A one-dimensional cluster A₂BC with contact forces

The real line holds two bosons A of mass 1, one particle B of mass 1 and one particle C of mass 1. H = Σpᵢ²/2mᵢ + Σgᵢⱼδ(xᵢ − xⱼ) over six pairs (ħ = 1), where g(AA) = −2, g(AB) = −2, g(AC) = −1 and g(BC) = −2. Is A₂BC stable, and where is the bottom E of its spectrum?

Decimal bounds, including those on the margin of stability, are rounded outwards (lower ones down, upper ones up). Percentages come from the printed bounds.

A pair of reduced mass μ has the cusp exp(−κ|x|), with κ = −μg: κ(AA) = 2 × 1/2 = 1, κ(AB) = 2 × 1/2 = 1, κ(AC) = 1 × 1/2 = 1/2 and κ(BC) = 2 × 1/2 = 1. So A₂ is bound at −½ × 1 × 2 = −1, AB is bound at −½ × 1 × 2 = −1, AC is bound at −½ × 1/2 × 1 = −1/4 and BC is bound at −½ × 1 × 2 = −1.

Hall–Post: the internal kinetic energy is the sum of the pairs' relative ones with weights (mᵢ + mⱼ)/4, and each weight divides that pair's energy. That gives E ≥ −1/(1/2) − 2 × 1/(1/2) − 2 × (1/4)/(1/2) − 1/(1/2) = −9.

Barta: E is at least the least Hψ/ψ of any positive ψ. The product ψ of the six cusps cancels every δ, and decays in each gap at the rate a = Σκ of the pairs spanning it. With vᵢ = −∂ᵢ ln ψ/mᵢ, the six orderings up to reflection have
ordering | a | v | Hψ/ψ = −Σ½mv² | probability
AABC | 5/2, 3, 2 | −5/2, −1/2, 1, 2 | −25/8 − 1/8 − 1/2 − 2 = −23/4 | 105/472
AACB | 5/2, 3, 3 | −5/2, −1/2, 0, 3 | −25/8 − 1/8 − 9/2 = −31/4 | 35/236
ABAC | 5/2, 7/2, 2 | −5/2, −1, 3/2, 2 | −25/8 − 1/2 − 9/8 − 2 = −27/4 | 45/236
ABCA | 5/2, 7/2, 5/2 | −5/2, −1, 1, 5/2 | −25/8 − 1/2 − 1/2 − 25/8 = −29/4 | 9/59
ACAB | 5/2, 7/2, 3 | −5/2, −1, 1/2, 3 | −25/8 − 1/2 − 1/8 − 9/2 = −33/4 | 15/118
BAAC | 3, 7/2, 2 | −3, −1/2, 3/2, 2 | −9/2 − 1/8 − 9/8 − 2 = −31/4 | 75/472
The least value, in ACAB, proves E ≥ −33/4 = −8.2500. The probabilities go as 1/Πa, and averaging gives E ≤ −419/59 ≤ −7.1016.

The v need not be a gradient. Squaring ∂ᵢ + mᵢvᵢ proves E ≥ −max Σ½mv² whenever the separation speeds of two neighbours, before and after their exchange, add up to at least −2g: 4 for AA, 4 for AB, 2 for AC and 4 for BC. The optimum rounds to this, with v reversed and negated in mirror images.
ordering | v | Σ½mv²
AABC | −2.69, −0.69, 1.01, 2.36 | 7.15095
AACB | −2.48, −0.48, 0.16, 2.81 | 7.15125
ABAC | −2.65, −0.88, 1.42, 2.11 | 7.1327
ABCA | −2.56, −0.92, 1.08, 2.39 | 7.13925
ACAB | −2.33, −0.92, 0.44, 2.8 | 7.15445
BAAC | −2.82, −0.59, 1.41, 2 | 7.1443
In AABC, for instance, AA has 2 × 2 = 4, AB has 1.7 + 2.3 = 4 with ABAC and BC has 1.35 + 2.65 = 4 with AACB. Hence E ≥ −7.15445.

For an upper bound, let the rate in a gap depend freely on the two groups that it separates: a = 2.5 for A–ABC, 2.9 for B–A₂C, 2.1 for C–A₂B, 3.1 for A₂–BC and 3.5 for AB–AC.
ordering | probability | v | Σ½mv² | contacts Σga
AABC | 0.2101 | −2.5, −0.6, 1, 2.1 | 6.010 | −5 − 6.2 − 4.2 = −15.4
AACB | 0.1522 | −2.5, −0.6, 0.2, 2.9 | 7.530 | −5 − 3.1 − 5.8 = −13.9
ABAC | 0.1861 | −2.5, −1, 1.4, 2.1 | 6.810 | −5 − 7 − 2.1 = −14.1
ABCA | 0.1563 | −2.5, −1, 1, 2.5 | 7.250 | −5 − 7 − 2.5 = −14.5
ACAB | 0.1348 | −2.5, −1, 0.6, 2.9 | 8.010 | −2.5 − 3.5 − 5.8 = −11.8
BAAC | 0.1605 | −2.9, −0.6, 1.4, 2.1 | 7.570 | −5.8 − 7 − 2.1 = −14.9
The unrounded entries give E ≤ −7.1197, and sums of 3, 8 and 24 such functions, with identical particles told apart and then symmetrized, give −7.1254, −7.1298 and −7.1309 (0.99 s).

Against E ≤ −7.1309, relative gaps are 26% for Hall–Post, 16% for Barta and 0.20% for the unrounded v, whose bound is −7.1453 (20 ms). Uncertified, the optimum's multipliers (and the trial state) give probability 0.188 (0.200) to AABC, 0.180 (0.182) to ABAC and 0.169 (0.166) to BAAC, the trial state's three likeliest orderings, while ⟨δ⟩ is 1.48 (1.48) for AA, 1.52 (1.51) for AB, 1.19 (1.21) for AC and 1.44 (1.43) for BC.

The same bound on the fragments gives thresholds of −4 for C + A₂B, at least −2.8728 for A + ABC, −2 for A₂ + BC, at least −1.8832 for B + A₂C and −5/4 for AB + AC. So A₂BC is stable, by at least 3.1309 and at most 3.1453, against C + A₂B.